When does the well e^(−r) + 30e^(−3r) first bind in the s wave? Pointwise and averaged bounds

Take H = −∇² − g v(r) (ħ = 1, mass ½) in the continuum in three dimensions, with v(r) = e^(−r) + 30e^(−3r). Bound states with ℓ = 0 appear at g = g₁, g₂, …. Write the radial function at zero energy as f/r, and bound g₁ by iterating from f₀ = 1 − e^(−2r). Compare the start 1 − e^(−3r), and the case of v multiplied by e^(−r).

Bounds are rounded outwards (lower ones down, upper ones up), and Temple's parameter ρ is rounded down. Errors and gaps come from the printed numbers.

Let h = Gf be the bounded solution of −h″ = v f with h(0) = 0. G has a positive kernel and eigenvalues 1/gⱼ, so g₁ lies between the extremes of f/Gf for any positive f (Collatz–Wielandt). Put fₙ₊₁ = Gfₙ.

v f₀ = e^(−r) + 29e^(−3r) − 30e^(−5r)
f₁ = 136/45 − e^(−r) − 29e^(−3r)/9 + 6e^(−5r)/5
f₀/f₁ has its minimum 1/(136/45) = 45/136 ≈ 0.33088 at r = ∞, and has its maximum, from the slopes, 2/(14/3) = 3/7 ≈ 0.42857 at r = 0.
v f₁ = 136e^(−r)/45 − e^(−2r) + 272e^(−3r)/3 − 299e^(−4r)/9 − 1432e^(−6r)/15 + 36e^(−8r)
f₂ = 625/72 − 136e^(−r)/45 + e^(−2r)/4 − 272e^(−3r)/27 + 299e^(−4r)/144 + 358e^(−6r)/135 − 9e^(−8r)/16
f₁/f₂ has its minimum (136/45)/(625/72) = 1088/3125 = 0.34816 at r = ∞, and has its maximum, from the slopes, (14/3)/(469/36) = 24/67 ≈ 0.35821 at r = 0. Then f₃ is found in the same way, but not written out.

G is symmetric, so aᵢ₊ⱼ = ∫₀^∞ v fᵢ fⱼ dr depends only on i + j, and each aₖ/aₖ₊₁ is a Rayleigh quotient above g₁.
a₀ = 1 + 28/3 − 59/5 + 30/7 = 296/105 ≈ 2.819048
a₁ = 136/45 − 1/2 + 3944/135 − 145/18 − 272/15 − 2801/270 + 493/30 − 18/5 = 1081/135 ≈ 8.007407, a₀/a₁ = 2664/7567 ≈ 0.3520550
a₂ = 2517356/110565 ≈ 22.76811, a₁/a₂ = 885339/2517356 ≈ 0.3516940
a₃ ≈ 64.750307, a₂/a₃ ≈ 0.3516294
a₄ ≈ 184.15036, a₃/a₄ ≈ 0.3516165

Temple's inequality needs a number ρ ≤ g₂. Here Tr G = ∫ r v dr = 13/3 ≈ 4.3333, so g₁ ≤ a₁/a₂ ≤ 0.3517 gives g₂ ≥ 1/(13/3 − 1/0.3517) ≥ 0.671. With ρ = 0.671, g₁ ≥ (ρaₖ₊₁ − aₖ)/(ρaₖ₊₂ − aₖ₊₁) if the numerator is positive, and k = 0 gives about 2.55392/7.26999. The row for fₙ gives the extremes of fₙ₋₁/fₙ, and then Temple's lower and Rayleigh's upper bound from the unrounded moments up to a₂ₙ, each pair with its relative gap.

iterate | least ratio | greatest | gap/g₁ | Temple | Rayleigh | gap/g₁
f₁ | 0.330 | 0.429 | 28% | 0.35129 | 0.351694 | 0.11%
f₂ | 0.3481 | 0.3583 | 2.9% | 0.351602 | 0.3516166 | 0.0042%
f₃ | 0.35085 | 0.3527 | 0.53% | 0.35161270 | 0.35161332 | 0.00018%

A validated node count gives 0.351613167 < g₁ < 0.351613168, and g₂ ≈ 1.666. Measured from the middle of that interval, the last step divided the least ratio's error by 4.6 and Rayleigh's by 23. Knowing g₂ ≥ 1.66 would raise Temple's bound at f₂ to 0.35161306, and cut its error from 0.0032% to 0.000031%.

Starting instead from f₀ = 1 − e^(−3r):
v f₀ = e^(−r) + 30e^(−3r) − e^(−4r) − 30e^(−6r)
f₁ = 55/16 − e^(−r) − 10e^(−3r)/3 + e^(−4r)/16 + 5e^(−6r)/6
f₀/f₁ has its minimum 1/(55/16) = 16/55 ≈ 0.29091 at r = ∞, and has its maximum, from the slopes, 3/(23/4) = 12/23 ≈ 0.52174 at r = 0. Indeed f₀ − (16/55)f₁ = z(1 − z)(48 + 48z + 43z² + 40z³ + 40z⁴)/165 ≥ 0, with z = e^(−r).
v f₁ = 55e^(−r)/16 − e^(−2r) + 825e^(−3r)/8 − 100e^(−4r)/3 + e^(−5r)/16 − 100e^(−6r) + 65e^(−7r)/24 + 25e^(−9r)
f₂ = 2014493/198450 − 55e^(−r)/16 + e^(−2r)/4 − 275e^(−3r)/24 + 25e^(−4r)/12 − e^(−5r)/400 + 25e^(−6r)/9 − 65e^(−7r)/1176 − 25e^(−9r)/81
f₁/f₂ has its minimum (55/16)/(2014493/198450) = 5457375/16115944 ≈ 0.33863 at r = ∞, and has its maximum, from the slopes, (23/4)/(19517/1260) = 7245/19517 ≈ 0.37121 at r = 0. Indeed f₁ − (5457375/16115944)f₂ = z(1 − z)(126901563 + 61413063z + 484418273z² − 12971395z³ − 12316510z⁴ − 95328750z⁵ − 80850000z⁶ − 80850000z⁷)/773565312 ≥ 0, with z = e^(−r).
a₀ = 1 + 10 − 1/2 − 10 + 1/7 + 10/3 = 167/42 ≈ 3.976190
a₁ = 449723/40320 ≈ 11.15384, a₀/a₁ = 160320/449723 ≈ 0.3564861
a₂ = 13678835/432432 ≈ 31.63234, a₁/a₂ ≈ 0.3526089
So a₁/a₂ gives g₁ ≤ 0.35261, an error of 0.28% instead of 0.023%, and f₁/f₂ lies between 0.338 and 0.372, a gap of 9.7% instead of 2.9%.

For v multiplied by e^(−r), from f₀ = 1 − e^(−2r):
v f₀ = e^(−2r) + 29e^(−4r) − 30e^(−6r)
f₁ = 59/48 − e^(−2r)/4 − 29e^(−4r)/16 + 5e^(−6r)/6
f₀/f₁ has an interior minimum just above 0.659 at r ≈ 0.27, and has its maximum 1/(59/48) = 48/59 ≈ 0.81356 at r = ∞.
v f₁ = 59e^(−2r)/48 + 293e^(−4r)/8 − 149e^(−6r)/16 − 1285e^(−8r)/24 + 25e^(−10r)
f₂ = 8069/4608 − 59e^(−2r)/192 − 293e^(−4r)/128 + 149e^(−6r)/576 + 1285e^(−8r)/1536 − e^(−10r)/4
f₁/f₂ has an interior minimum just above 0.6825 at r ≈ 0.13, and has its maximum (59/48)/(8069/4608) = 5664/8069 ≈ 0.70195 at r = ∞.
a₀ = 1/2 + 7 − 59/6 + 15/4 = 17/12 ≈ 1.416667
a₁ = 59/96 + 1699/192 − 245/32 − 2123/384 + 377/48 − 25/12 = 787/384 ≈ 2.049479, a₀/a₁ = 544/787 ≈ 0.6912325
a₂ = 68479/23040 ≈ 2.972179, a₁/a₂ = 47220/68479 ≈ 0.6895545
a₃ = 89013187/20643840 ≈ 4.311852, a₂/a₃ = 61357184/89013187 ≈ 0.6893044
a₄ ≈ 6.2557571, a₃/a₄ ≈ 0.6892614
Tr G = 17/8 = 2.125 and g₁ ≤ a₁/a₂ ≤ 0.6896 allow ρ = 1.48. Temple's quotient at f₂ is about 3.40936/4.94667, so the moments give 0.689223 ≤ g₁ ≤ 0.6892615, while f₁/f₂ lies between 0.6825 and 0.702. These gaps are 0.0056% and 2.8% of the node count's g₁ ≈ 0.68925.